Delsarte–Yudin bounds for 67 axes on ℝP² with the long-range repulsion −r

N = 67 undirected axes in ℝ³ act as classical particles. Two at an angle θ have the distance r = sin θ. The energy E sums −r over all 2211 pairs, and E₀ is its minimum.

Bounds are rounded outwards (lower ones down, upper ones up). Gaps come from the printed bounds, and shares of the gap are rounded so that they add up.

With t = cos²θ, a pair has f(t) = −(1 − t)^(1/2). The zonal polynomials of ℝP² are P₁ = (3t − 1)/2, P₂ = (35t² − 30t + 3)/8, P₃ = (231t³ − 315t² + 105t − 5)/16, P₄ = (6435t⁴ − 12012t³ + 6930t² − 1260t + 35)/128, P₅ = (46189t⁵ − 109395t⁴ + 90090t³ − 30030t² + 3465t − 63)/256, … By the addition theorem, each structure factor S_k = 1 + (2/67) Σ_pairs P_k(t) is a sum of squares. For h = Σ c_k P_k,
E = 2244.5 c₀ − 33.5 h(1) + Σ_pairs (f − h) + 33.5 Σ_(k≥1) c_k S_k,
so E₀ ≥ 2244.5 c₀ − 33.5 h(1) if h ≤ f and c₁, c₂, … ≥ 0.

Where should h touch f? The uniform moments are ⟨t^j⟩ = 1/3, 1/5, 1/7, 1/9, 1/11, 1/13, 1/15, 1/17, 1/19, … If S₁ to S_m vanished, a particle's 66 partners would have Σ t^j = 67⟨t^j⟩ − 1 = 64/3, 62/5, 60/7, 58/9, 56/11, 54/13, 52/15, 50/17, 48/19, … up to j = m. Rule m, the Gauss or Radau quadrature for these sums, puts w partners at each root t of a polynomial. As f's derivatives are nonnegative, its Hermite interpolant there is an h ≤ f. Each has c_k ≥ 0, and proves E₀ ≥ 33.5 Σ w f. The last column is the rule's own 1 + Σ w P_(m+1)(t), which no real configuration can make negative. The table skips some m, and its entries are calculated from the unrounded t and w.
m | polynomial | t (w) | f(t) | lower bound | S_(m+1)
1 | 99t − 32 | 0.323 (66) | −0.8227 | −1818.9 | −24
2 | t(160t − 93) | 0 (29.3), 0.581 (36.7) | −1.000, −0.6471 | −1777.2 | −20
3 | 2135t² − 1770t + 171 | 0.112 (42.95), 0.717 (23.05) | −0.9425, −0.5316 | −1766.58 | −17
4 | t(3591t² − 3850t + 795) | 0 (18.7), 0.279 (31.48), 0.793 (15.82) | −1.000, −0.8490, −0.4551 | −1762.96 | −14
7 | 250965t⁴ − 444444t³ + 242550t² − 41580t + 1085 | 0.032 (23.54), 0.260 (20.41), 0.599 (14.63), 0.881 (7.42) | −0.9841, −0.8605, −0.6336, −0.3445 | −1760.644 | −8.1
8 | t(376805t⁴ − 746460t³ + 486486t² − 115500t + 7245) | 0 (10.58), 0.096 (20.05), 0.346 (16.85), 0.648 (12.04), 0.891 (6.48) | −1.000, −0.9506, −0.8088, −0.5929, −0.3309 | −1760.5417 | −5.2
9 | 508079t⁵ − 1093950t⁴ + 810810t³ − 240240t² + 24255t − 378 | 0.019 (18.3), 0.162 (16.9), 0.404 (14.22), 0.674 (10.51), 0.894 (6.07) | −0.9905, −0.9157, −0.7720, −0.5706, −0.3252 | −1760.5123 | −0.59
10 | t(529074t⁵ − 1154725t⁴ + 875160t³ − 270270t² + 30030t − 693) | 0 (4.57), 0.031 (15.08), 0.172 (16.03), 0.409 (13.88), 0.676 (10.39), 0.894 (6.05) | −1.000, −0.9845, −0.9101, −0.7685, −0.5691, −0.3249 | −1760.5112 | 11
At m = 11, the rule has a root outside (0, 1). Rule 10 has S₁₂ = −0.11, S₁₃ = −4.8, S₁₄ = 3.5, S₁₅ = −2.4, S₁₆ = 2.8.

For an explicit h of degree 4, round the nodes to 0, 0.3, 0.3, 0.8, 0.8 (doubled where h is tangent). Calculated unrounded and shown to 5 decimals, f's divided differences are
order 0: −1, −0.83666, −0.83666, −0.44721, −0.44721
order 1: 0.54447, 0.59761, 0.77889, 1.11803
order 2: 0.17716, 0.36256, 0.67828
order 3: 0.23175, 0.63145
order 4: 0.49963
h = −1 + 0.54447t + 0.17716t(t − 0.3) + 0.23175t(t − 0.3)² + 0.49963t(t − 0.3)²(t − 0.8)
= −1 + 0.4762t + 0.3229t² − 0.46773t³ + 0.49963t⁴
= −0.78799 + 0.48112 P₁ + 0.09573 P₂ + 0.0322 P₃ + 0.00994 P₄.
Here f − h = t(t − 0.3)²(t − 0.8)² f⁽⁵⁾(ξ)/120 ≥ 0, h(1) = −0.169 and E₀ ≥ −1763.0.

Rule 10 violates S₁₂ ≥ 0. Linear programs go further, with h ≤ f proved in interval arithmetic.
degree | k > 10 held at S_k ≈ 0 | nearest shells t (w) with w ≥ 0.01, uncertified | lower bound | next S_k ≤ −0.002 (k ≤ 30) | seconds
12 | 12 | 0.41 (13.87), 0.676 (10.39), 0.894 (6.05) | −1760.5112 | S₁₃ = −4.9 | 0.07
13 | 12, 13 | 0.424 (12.6), 0.679 (10.13), 0.895 (6.01) | −1760.5096 | S₁₄ = −5.1 | 0.08
14 | 12, 13, 14 | 0.467 (7.86), 0.684 (9.64), 0.895 (5.96) | −1760.5077 | S₁₅ = −4.8 | 0.09
15 | 12, 13, 14, 15 | 0.542 (4.36), 0.693 (8.67), 0.896 (5.91) | −1760.5060 | S₁₆ = −4.1 | 0.08
30 | 12, 13, 14, 15, 16, 17, 20, 21, 24, 25, 26, 27 | 0.628 (5.8), 0.715 (5.35), 0.896 (5.83) | −1760.5041 | – | 0.2

The best of 1000 numerical descents has, numerically, the point group C2h and 36 kinds of site, with t from 6×10⁻⁶ to 0.917. Its verified energy gives −1760.5041 ≤ E₀ ≤ −1760.4887. Random positions average −1736.52, so the correlation energy (the amount that the upper bound saves) is 23.97. Relative to the correlation energy, the gap is 244% at degree 1, 70% at 2, 25% at 3, 10% at 4, 0.65% at 7, 0.22% at 8, 0.098% at 9, 0.094% at 10, 0.094% at 12, 0.087% at 13, 0.079% at 14, 0.072% at 15 and 0.064% at 30.

Of the remaining gap of 0.0154, Σ (f − h) supplies 51.7% (all shares are uncertified, and from unrounded values). Here the trial's pairs are assigned to the relaxed optimum's nearest shell in t, for the first 7 of 11:
r | partners, relaxed | partners, trial | share of gap
0.322 | 5.83 | 6.09 | 48.1%
0.534 | 5.35 | 4.96 | 3.1%
0.610 | 5.80 | 6.3 | 0.4%
0.758 | 9.88 | 8.69 | 0.1%
0.830 | 4.67 | 4.42 | under 0.1%
0.845 | 1.11 | 2.84 | under 0.1%
0.906 | 5.73 | 5.04 | under 0.1%
The S_k supply 48.3%, with 18.6% from those that the next table leaves out. Forbidding P_k at degree 30 adds the last column to the relative gap. A 0 means zero within the solvers' tolerance.
k | c_k | relaxed S_k | trial S_k | share of gap | loss
1 | 0.488 | 0 | 3.4×10⁻⁷ | under 0.1% | 1500%
2 | 0.106 | 0 | 4.1×10⁻⁶ | 0.1% | 194%
7 | 0.00250 | 0 | 0.011 | 5.8% | 1.3%
8 | 0.000933 | 0 | 0.021 | 4.3% | 0.48%
9 | 0.000226 | 0 | 0.085 | 4.2% | 0.13%
10 | 0 | 1.8 | 3.2 | 0% | 0
11 | 0 | 7.3 | 4.6 | 0% | 0
12 | 6.20×10⁻⁵ | 0 | 0.52 | 7.1% | 0.018%
13 | 0.000102 | 0 | 0.37 | 8.2% | 0.016%

No slack term can exceed the gap, so a ground state has every r ≥ 0.14 (by interval bounds on the last f − h; the trial's least is 0.288) and S₁ ≤ 0.0154/(33.5c₁) ≤ 0.00095.